Temple's inequality by Wick ordering in two dimensions

A particle in two dimensions has H = −∇² + V with V = y⁴/4 − xy²/5 + x² + 4y² (ħ²/2m = 1). E₀ is its lowest energy. Enclose E₀ from the mean and variance of H in a Gaussian.

Bounds are rounded outwards (lower ones down, upper ones up), and energy variances are rounded up. Gaps and percentages come from the rounded numbers as printed.

The ground state is unchanged by every reversal of coordinates that keeps V; let E₁ be the next such level. With V₀ = 121x²/144 + 4y²,
  V − V₀ = (1/4)(y² − 2x/5)² + 431x²/3600
V₀'s first such excited state is the one that grows as x times its Gaussian, at 11/12 + 2 + 11/6 = 19/4, so E₁ ≥ 19/4 = ρ. If E₁ ≥ ρ, then (H − E₀)(H − ρ) ≥ 0, so a state of mean energy η < ρ and variance σ² gives Temple's bounds η − σ²/(ρ − η) ≤ E₀ ≤ η.

If a Gaussian φ² gives x the variance α, the Wick powers :x²: = x² − α, :x³: = x³ − 3αx and :x⁴: = x⁴ − 6αx² + 3α² are orthogonal, with ⟨(:xⁿ:)²⟩ = n!αⁿ. Mixed powers are their products. In them, the constant term of Hφ/φ is η and the rest gives σ².

Take φ = e^(−x²/2 − y²), with variances (1/2, 1/4). Then
  Hφ/φ = y⁴/4 − xy²/5 + 3
    = (1/4):y⁴: − (1/5):xy²: + (3/8):y²: − (1/20):x: + 195/64
  σ² = (1/4)²(3/32) + (1/5)²(1/16) + (3/8)²(1/8) + (1/20)²(1/2) ≤ 0.0272
with 65% of that from :y²:. So η = 195/64 and E₀ ≥ 195/64 − 0.0272/(19/4 − 195/64) > 3.0309.

Take φ = e^(−x²/2 − 21y²/20), with variances (1/2, 5/21). Then
  Hφ/φ = y⁴/4 − xy²/5 − 41y²/100 + 31/10
    = (1/4):y⁴: − (1/5):xy²: − (37/700):y²: − (1/21):x: + 746/245
  σ² = (1/4)²(5000/64827) + (1/5)²(25/441) + (37/700)²(50/441) + (1/21)²(1/2) ≤ 0.00854
with 56% of that from :y⁴:. So η = 746/245 and E₀ ≥ 746/245 − 0.00854/(19/4 − 746/245) > 3.0398.

So 3.0398 ≤ E₀ ≤ 3.0449, a gap of 0.17% of the zero-point energy. Numerically (uncertified) E₀ ≈ 3.04379. On the same scale the lower bounds 3.0309 and 3.0398 miss it by 0.42% and 0.13%, and the upper bounds 3.0469 and 3.0449 by 0.10% and 0.036%.